CO¹²⁺ at a bond length of 0.25: a two-sided bound from Temple's inequality, with a James–Coolidge function

Electrons 1 and 2 move around two fixed nuclei on the z axis: A, of charge 8, at z = −0.125, and B, of charge 6, at z = 0.125. Electron 1's distances from them are a₁ and b₁, electron 2's are a₂ and b₂, u is the distance between the electrons, and ∇ acts on the coordinates of both. E is the ground-state energy. In atomic units, without the constant Coulomb energy between A and B,
  H = −∇²/2 + V, with V = −8/a₁ − 8/a₂ − 6/b₁ − 6/b₂ + 1/u.
The task is to bound E from both sides, without a basis set. Proved bounds are rounded outwards at each step, starting from unrounded values, and the window comes from the printed bounds.

Use the prolate spheroidal coordinates λ₁ = (a₁ + b₁)/0.25 and μ₁ = (a₁ − b₁)/0.25, let p₁ = λ₁² − μ₁², and likewise for electron 2, so that V = 1/u − 112λ₁/p₁ − 112λ₂/p₂ + 16μ₁/p₁ + 16μ₂/p₂. The ground state is unique and positive, so it is a function of λ₁, μ₁, λ₂, μ₂ and u that is symmetric in 1 and 2. With Δ = ∇²,
  |∇λ₁|² = 64(λ₁² − 1)/p₁, |∇μ₁|² = 64(1 − μ₁²)/p₁, |∇u|² = 2, Δλ₁ = 128λ₁/p₁, Δμ₁ = −128μ₁/p₁, Δu = 4/u,
  ∇λ₁·∇u = (λ₁(p₁ − λ₂² − μ₂² + 64u²) + 2λ₂μ₁μ₂)/(2up₁),
  ∇μ₁·∇u = −(μ₁(−p₁ − λ₂² − μ₂² + 64u²) + 2λ₁λ₂μ₂)/(2up₁),
and likewise with 1 and 2 exchanged. The other products of gradients are 0.

Let E₁ be the next level among states of this form. On these states (H − E)(H − E₁) ≥ 0, as no level lies between. For a trial state with mean ⟨H⟩ < E₁ and variance σ² = ⟨H²⟩ − ⟨H⟩², that gives
  ⟨H⟩ − σ²/(E₁ − ⟨H⟩) ≤ E ≤ ⟨H⟩ (Temple's inequality).
E₁ may be replaced by a proved lower bound that is still above ⟨H⟩, but not by a variational estimate, which is too high. So first bound E₁ from below.

Leaving out the repulsion can only lower each level, and leaves sums of two orbital energies. The two orbitals have opposite angular momenta about the axis, and a larger angular momentum costs more. The lowest such state of this form is 1σ², and every other is at least as high as 1σ2σ or 1π².

To bound the orbital energies from below, let T = (k² − ∇²)/2 for one electron, and let −U be its attraction to the nuclei. By the Birman–Schwinger principle, it has as many levels below −k²/2 as kT⁻¹U has eigenvalues above k. For one nucleus of charge Z, that operator's eigenvalues are Z/n, and its eigenfunctions are the Sturmians of shell n, which are hydrogen-like orbitals that all have the exponent k. Keep the shells n ≤ N on each nucleus, and raise its other eigenvalues to Z/(N + 1). The result is the constant 14/(N + 1) plus an operator of finite rank, whose eigenvalues come from the Sturmians' overlaps, such as (1 + kR) exp(−kR) for two 1s Sturmians a distance R apart. Solving for k, separately for each parity in x and y, gives these lower bounds:
  orbital | N = 1 | N = 2 | N = 3
  1σ | −65.21 | −60.18 | −59.19
  2σ | −42.89 | −34.33 | −32.52
  1π | −24.51 | −22.03 | −21.74
Those for N = 3 were verified in interval arithmetic. They give −91.71 for 1σ2σ and −43.48 for 1π², which proves E₁ ≥ −91.71.

Now take ψ = P exp(−S), with P a polynomial and S = α(λ₁ + λ₂) + β(μ₁ + μ₂). Then
  Hψ = (WP + ∇S·∇P − ΔP/2) exp(−S), with W = V + ΔS/2 − |∇S|²/2.
If every term of P has a factor 1 + u/2 or u², the pole 1/u cancels. The variance is the mean square of Hψ/ψ − ⟨H⟩, the deviation of the local energy. The tables of regions show where that is large, but do not steer the search. Each round screens the unused terms in a fixed list of 46, with rough integrals and exponents. It shortlists the three that look best and, at random, up to three that look poorer, optimizes these more accurately, and keeps whichever gives the least σ². From round 4 on, it also keeps the runner-up, not counting near-ties, if that cuts σ² by a further 12% or so. For each state that is kept, P is optimized again after S is rounded. These rounds are only computed, and the last state is then treated rigorously.

Start with S = 1.2(λ₁ + λ₂) + 0.7(μ₁ + μ₂) and P = 1 + u/2.
Then ⟨H⟩ ≈ −109.4 and σ² ≈ 240. Temple's correction is about 240/18 ≈ 13.

Round 1. Of five regions, which may overlap, these have the largest shares of the variance:
  region | probability | share of σ² | mean deviation there
  an electron within 0.05 of a nucleus | 10% | 64% | −12
  μ₁μ₂ > 0.4 | 20% | 11% | within ±0.5
  μ₁μ₂ < −0.4 | 6% | 40% | −22
With the parameters that minimize σ² for each shortlisted term:
  term | its coefficient | ⟨H⟩ | σ²
  (1 + u/2)(λ₁μ₂² + λ₂μ₁²) | 0.16 | −111.65 | 62.8
  (1 + u/2)(μ₁² + μ₂²) | 0.35 | −111.81 | 12.9
  (1 + u/2)(λ₁² + λ₂²) | no gain (meaning under about 1%)
  (1 + u/2)(λ₁μ₁² + λ₂μ₂²) | 0.31 | −111.46 | 68.1
Keep (1 + u/2)(μ₁² + μ₂²). Rounded, S = 1.24(λ₁ + λ₂) + 0.29(μ₁ + μ₂) and P = (1 + u/2)(1 + 0.35(μ₁² + μ₂²)).
Then ⟨H⟩ ≈ −111.81 and σ² ≈ 13. Temple's correction is about 13/20 ≈ 0.65.

Round 2. Of five regions, which may overlap, these have the largest shares of the variance:
  region | probability | share of σ² | mean deviation there
  an electron within 0.05 of a nucleus | 10% | 40% | within ±0.5
  μ₁μ₂ > 0.4 | 14% | 24% | −2.0
  μ₁μ₂ < −0.4 | 11% | 21% | −0.7
With the parameters that minimize σ² for each shortlisted term:
  term | its coefficient | ⟨H⟩ | σ²
  u² | −0.58 | −111.85 | 10.2
  u²(λ₁μ₂ + λ₂μ₁) | 0.045 | −111.81 | 12.7
  (1 + u/2)(μ₁³ + μ₂³) | 0.038 | −111.83 | 10.5
  u³(λ₁μ₁ + λ₂μ₂) | 0.13 | −111.81 | 12.6
  u²(λ₁ + λ₂) | −0.096 | −111.84 | 10.9
  u²(λ₁μ₂² + λ₂μ₁²) | no gain
Keep u². Rounded, S = 1.22(λ₁ + λ₂) + 0.29(μ₁ + μ₂) and P = (1 + u/2)(1 + 0.35(μ₁² + μ₂²)) − 0.6u².
Then ⟨H⟩ ≈ −111.85 and σ² ≈ 10. Temple's correction is about 10/20 ≈ 0.50.

Round 3. Of five regions, which may overlap, these have the largest shares of the variance:
  region | probability | share of σ² | mean deviation there
  an electron within 0.05 of a nucleus | 10% | 51% | −1
  μ₁μ₂ > 0.4 | 14% | 26% | −0.9
  μ₁μ₂ < −0.4 | 11% | 26% | −1.6
With the parameters that minimize σ² for each shortlisted term:
  term | its coefficient | ⟨H⟩ | σ²
  μ₁μ₂(1 + u/2) | no gain
  (1 + u/2)(μ₁³ + μ₂³) | 0.036 | −111.86 | 7.90
  u²(μ₁³ + μ₂³) | 0.24 | −111.85 | 8.64
  u²(λ₁μ₁ + λ₂μ₂) | 0.056 | −111.84 | 9.98
  (1 + u/2)(μ₁²μ₂ + μ₁μ₂²) | −0.030 | −111.85 | 9.21
  u²(λ₁λ₂μ₁ + λ₁λ₂μ₂) | no gain
Keep (1 + u/2)(μ₁³ + μ₂³). Rounded, S = 1.22(λ₁ + λ₂) + 0.33(μ₁ + μ₂) and P = (1 + u/2)(1 + 0.36(μ₁² + μ₂²) + 0.04(μ₁³ + μ₂³)) − 0.6u².
Then ⟨H⟩ ≈ −111.85 and σ² ≈ 8.0. Temple's correction is about 8.0/20 ≈ 0.40.

Round 4. Of five regions, which may overlap, these have the largest shares of the variance:
  region | probability | share of σ² | mean deviation there
  an electron within 0.05 of a nucleus | 10% | 52% | within ±0.5
  μ₁μ₂ > 0.4 | 15% | 35% | within ±0.05
  μ₁μ₂ < −0.4 | 11% | 22% | −1.3
With the parameters that minimize σ² for each shortlisted term:
  term | its coefficient | ⟨H⟩ | σ²
  u²(λ₁μ₂² + λ₂μ₁²) | −0.026 | −111.86 | 7.80
  (1 + u/2)(λ₁μ₁μ₂ + λ₂μ₁μ₂) | −0.0063 | −111.86 | 7.80
  (1 + u/2)(μ₁²μ₂ + μ₁μ₂²) | −0.021 | −111.86 | 7.45
  μ₁μ₂u² | −0.46 | −111.86 | 7.03
  (1 + u/2)(λ₁μ₁² + λ₂μ₂²) | −0.027 | −111.86 | 7.47
Keep μ₁μ₂u². Rounded, S = 1.22(λ₁ + λ₂) + 0.33(μ₁ + μ₂) and P = (1 + u/2)(1 + 0.35(μ₁² + μ₂²) + 0.04(μ₁³ + μ₂³)) − 0.6u² − 0.5μ₁μ₂u².
Then ⟨H⟩ ≈ −111.86 and σ² ≈ 7.3. Temple's correction is about 7.3/20 ≈ 0.37.

Round 5. Of five regions, which may overlap, these have the largest shares of the variance:
  region | probability | share of σ² | mean deviation there
  an electron within 0.05 of a nucleus | 10% | 56% | −1
  μ₁μ₂ > 0.4 | 14% | 38% | −0.6
  μ₁μ₂ < −0.4 | 11% | 24% | 0.1
With the parameters that minimize σ² for each shortlisted term:
  term | its coefficient | ⟨H⟩ | σ²
  u³(λ₁μ₁ + λ₂μ₂) | no gain
  u²(λ₁² + λ₂²) | no gain
  (1 + u/2)(μ₁²μ₂ + μ₁μ₂²) | −0.023 | −111.86 | 6.50
Two more, within 2% of the best, are left out of the table.
Keep (1 + u/2)(μ₁²μ₂ + μ₁μ₂²). Rounded, S = 1.22(λ₁ + λ₂) + 0.32(μ₁ + μ₂) and P = (1 + u/2)(1 + 0.35(μ₁² + μ₂²) + 0.03(μ₁³ + μ₂³) − 0.02(μ₁²μ₂ + μ₁μ₂²)) − 0.6u² − 0.5μ₁μ₂u².
Then ⟨H⟩ ≈ −111.86 and σ² ≈ 6.6. Temple's correction is about 6.6/20 ≈ 0.33.

Round 6. With the parameters that minimize σ² for each shortlisted term:
  term | its coefficient | ⟨H⟩ | σ²
  u²(λ₁ + λ₂) | no gain
  u³(μ₁³ + μ₂³) | no gain
  u²(λ₁μ₁² + λ₂μ₂²) | −0.097 | −111.87 | 6.10
  u²(λ₁μ₁μ₂ + λ₂μ₁μ₂) | 0.21 | −111.86 | 5.96
  u³(λ₁ + λ₂) | no gain
  μ₁μ₂u³ | 1.3 | −111.86 | 6.10
Keep u²(λ₁μ₁μ₂ + λ₂μ₁μ₂). Rounded, S = 1.22(λ₁ + λ₂) + 0.32(μ₁ + μ₂) and P = (1 + u/2)(1 + 0.35(μ₁² + μ₂²) + 0.03(μ₁³ + μ₂³) − 0.03(μ₁²μ₂ + μ₁μ₂²)) − 0.6u² − 1.3μ₁μ₂u² + 0.2u²(λ₁μ₁μ₂ + λ₂μ₁μ₂).
Then ⟨H⟩ ≈ −111.86 and σ² ≈ 6.1. Temple's correction is about 6.1/20 ≈ 0.31.

Round 7. Of five regions, which may overlap, these have the largest shares of the variance:
  region | probability | share of σ² | mean deviation there
  u < 0.1 | 6% | 19% | −0.8
  an electron within 0.05 of a nucleus | 10% | 50% | within ±0.5
  μ₁μ₂ > 0.4 | 15% | 34% | 0.3
With the parameters that minimize σ² for each shortlisted term:
  term | its coefficient | ⟨H⟩ | σ²
  u²(μ₁² + μ₂²) | −0.13 | −111.86 | 5.77
  u²(λ₁μ₁² + λ₂μ₂²) | −0.067 | −111.87 | 5.78
  u²(λ₁² + λ₂²) | no gain
  (1 + u/2)(λ₁μ₁² + λ₂μ₂²) | −0.024 | −111.86 | 5.65
Keep (1 + u/2)(λ₁μ₁² + λ₂μ₂²). Rounded, S = 1.21(λ₁ + λ₂) + 0.32(μ₁ + μ₂) and P = (1 + u/2)(1 + 0.37(μ₁² + μ₂²) + 0.03(μ₁³ + μ₂³) − 0.02(μ₁²μ₂ + μ₁μ₂²) − 0.03(λ₁μ₁² + λ₂μ₂²)) − 0.6u² − 1.3μ₁μ₂u² + 0.2u²(λ₁μ₁μ₂ + λ₂μ₁μ₂).
Then ⟨H⟩ ≈ −111.86 and σ² ≈ 5.7. Temple's correction is about 5.7/20 ≈ 0.29.

Round 8. With the parameters that minimize σ² for each shortlisted term:
  term | its coefficient | ⟨H⟩ | σ²
  (1 + u/2)(λ₁μ₂² + λ₂μ₁²) | −0.012 | −111.87 | 5.42
  u³(μ₁³ + μ₂³) | no gain
  u²(λ₁²μ₁ + λ₂²μ₂) | no gain
Two more, within 2% of the best, are left out of the table.
Keep (1 + u/2)(λ₁μ₂² + λ₂μ₁²). Rounded, S = 1.21(λ₁ + λ₂) + 0.32(μ₁ + μ₂) and P = (1 + u/2)(1 + 0.39(μ₁² + μ₂²) + 0.03(μ₁³ + μ₂³) − 0.02(μ₁²μ₂ + μ₁μ₂²) − 0.026(λ₁μ₁² + λ₂μ₂²) − 0.01(λ₁μ₂² + λ₂μ₁²)) − 0.6u² − 1.2μ₁μ₂u² + 0.2u²(λ₁μ₁μ₂ + λ₂μ₁μ₂).
Then ⟨H⟩ ≈ −111.86 and σ² ≈ 5.6. Temple's correction is about 5.6/20 ≈ 0.28.
In one more round, the best shortlisted term cuts σ² by less than 4%, so stop here.

For the last state kept, Neumann's expansion of 1/u reduces the integrals to one dimension, where they were enclosed in interval arithmetic. One term of (Hψ)² has a factor 1/u², which that expansion can't treat. It is the square of a vector's component along the line between the electrons, and where they are close it was bounded by the whole vector's square, which adds a little to the variance. The result is ⟨H⟩ ≈ −111.8640 and σ² ≤ 5.60. Temple's correction is at most 5.60/20.1 ≤ 0.279, which proves −112.144 ≤ E ≤ −111.864, a window of 0.28.